A trapped electron with 48 nuclei, in a field

An electron spin 1/2 has H = 400 Sᶻ + Σ A S·I (model values, MHz) with 8 × ¹⁹F (I = 1/2, A = 60), 8 × ²³Na (I = 3/2, A = 24), 8 × ¹⁹F (I = 1/2, A = 8) and 24 × ³⁵Cl (I = 3/2, A = 4). Bound the lowest energy E at M = Sᶻ + Σ Iᶻ = −79/2, −1/2 and 79/2.

Bounds are rounded outwards (lower ones down, upper ones up), and the pieces' minima and the coefficients in Hψ/ψ are rounded down. Gains and percentages come from the printed bounds.

A star of bonds has no sign problem, so by Perron–Frobenius each group's total spin K is maximal in the lowest state, K = (4, 12, 4, 36). Give each a piece A S·K + βSᶻ − μm, with m = Sᶻ + Kᶻ. These sum to H − μM if Σβ = 400 + 3μ, and then E ≥ μM + the sum of their minima. Their lower Breit–Rabi levels are −A/4 − μm − ½√(A²(K+½)² + 2Aβm + β²), or AK/2 ± β/2 − μm in the stretched states m = ±(K+½). With μ = 0, β = (289, 71, 40, 0) gives E ≥ −278.535 − 189.190 − 37.833 − 74.000 = −579.558 at every M.

Barta's bound is E ≥ min Hψ/ψ for any ψ > 0, with the off-diagonal elements made negative. View a group as 2K qubits with n up, and take ψ = Π zⁿ. To the diagonal energy, flip-flops add −Σ|A|z(2K − n)/2 with the electron up, and −Σ|A|n/(2z) with it down.

M = −79/2. The basis state Sᶻ = −1/2, Kᶻ = (4, −3, −4, −36) gives E ≤ −(400 + 60×4 − 24×3 − 8×4 − 4×36)/2 = −196. With μ = −6 the minima are:
  A = 60, β = 55, at m = −1/2: −15 − 3 − ½√(270² − 3300 + 55²) ≥ −152.746
  A = 24, β = 146, at m = −7/2: −6 − 21 − ½√(300² − 24528 + 146²) ≥ −174.300
  A = 8, β = 33, at m = −7/2: −2 − 21 − ½√(36² − 1848 + 33²) ≥ −34.587
  A = 4, β = 148, at m = −69/2: −1 − 207 − ½√(146² − 40848 + 148²) ≥ −232.352
So E ≥ −152.746 − 174.300 − 34.587 − 232.352 + 237 = −356.985. With z = (1.1, 0.65, 0.15, 0.07), Hψ/ψ is at least:
  electron up, Σn = 16: −618.08 + 63n₁ + 19.8n₂ + 4.6n₃ + 2.14n₄, least at (0, 0, 0, 16): −583.84
  electron down, Σn = 17: 152 − 57.273n₁ − 30.462n₂ − 30.667n₃ − 30.572n₄, least at (8, 0, 8, 1): −582.092
So E ≥ −583.84 by Barta. Diagonalizing 1539 states certifies [−327.985, −327.984], with ⟨Kᶻ⟩ ≈ (0.61, −2.40, −3.25, −34.29).

M = −1/2. The basis state Sᶻ = −1/2, Kᶻ = (4, 12, 4, −20) gives E ≤ −(400 + 60×4 + 24×12 + 8×4 − 4×20)/2 = −440. With μ = −2.2 the minima are:
  A = 60, β = 40, at m = 7/2: −15 + 7.7 − ½√(270² + 16800 + 40²) ≥ −158.380
  A = 24, β = 64, at m = 19/2: −6 + 20.9 − ½√(300² + 29184 + 64²) ≥ −160.657
  A = 8, β = 31.4, at m = 3/2: −2 + 3.3 − ½√(36² + 753.6 + 31.4²) ≥ −26.248
  A = 4, β = 258, at m = −31/2: −1 − 34.1 − ½√(146² − 31992 + 258²) ≥ −153.304
So E ≥ −158.380 − 160.657 − 26.248 − 153.304 + 1.1 = −497.489. With z = (1.4, 1.4, 1.4, 1.3), Hψ/ψ is at least:
  electron up, Σn = 55: −1123.2 + 72n₁ + 28.8n₂ + 9.6n₃ + 4.6n₄, least at (0, 0, 0, 55): −870.2
  electron down, Σn = 56: 152 − 51.429n₁ − 20.572n₂ − 6.858n₃ − 3.539n₄, least at (8, 24, 8, 16): −864.648
So E ≥ −870.2 by Barta. Diagonalizing 4050 states certifies [−468.97, −468.96], with ⟨Kᶻ⟩ ≈ (3.39, 9.75, 2.20, −15.42).

M = 79/2. The basis state Sᶻ = −1/2, Kᶻ = (4, 12, 4, 20) gives E ≤ −(400 + 60×4 + 24×12 + 8×4 + 4×20)/2 = −520. With μ = −1.3 the minima are:
  A = 60, β = 149.1, at m = 7/2: −15 + 4.55 − ½√(270² + 62622 + 149.1²) ≥ −209.041
  A = 24, β = 36, at m = 23/2: −6 + 14.95 − ½√(300² + 19872 + 36²) ≥ −157.760
  A = 8, β = 20, at m = 7/2: −2 + 4.55 − ½√(36² + 1120 + 20²) ≥ −23.983
  A = 4, β = 191, at m = 37/2: −1 + 24.05 − ½√(146² + 28268 + 191²) ≥ −123.635
So E ≥ −209.041 − 157.760 − 23.983 − 123.635 − 51.35 = −565.769. With z = (2.2, 3.7, 13, 27), Hψ/ψ is at least:
  electron up, Σn = 95: −6049.6 + 96n₁ + 56.4n₂ + 56n₃ + 56n₄, least at (0, 15, 8, 72): −723.6
  electron down, Σn = 96: 152 − 43.637n₁ − 15.244n₂ − 4.308n₃ − 2.075n₄, least at (8, 24, 8, 56): −713.616
So E ≥ −723.6 by Barta. Diagonalizing 1539 states certifies [−539.23, −539.22], with ⟨Kᶻ⟩ ≈ (3.83, 11.41, 3.62, 21.12).

Each bound's distance from the upper end of E's enclosure, relative to that end's gain below the basis state. The last two bounds optimize a log ψ that is quadratic in the n's:
M | gain | pieces | Barta | quadratic, lower | quadratic, upper
−79/2 | 131.984 | 22% | 194% | −331.56 (2.7%) | −327.972 (<0.01%)
−1/2 | 28.96 | 98.5% | 1385% | −499.56 (106%) | −468.66 (1.0%)
79/2 | 19.22 | 138% | 959% | −558.48 (100%) | −538.96 (1.4%)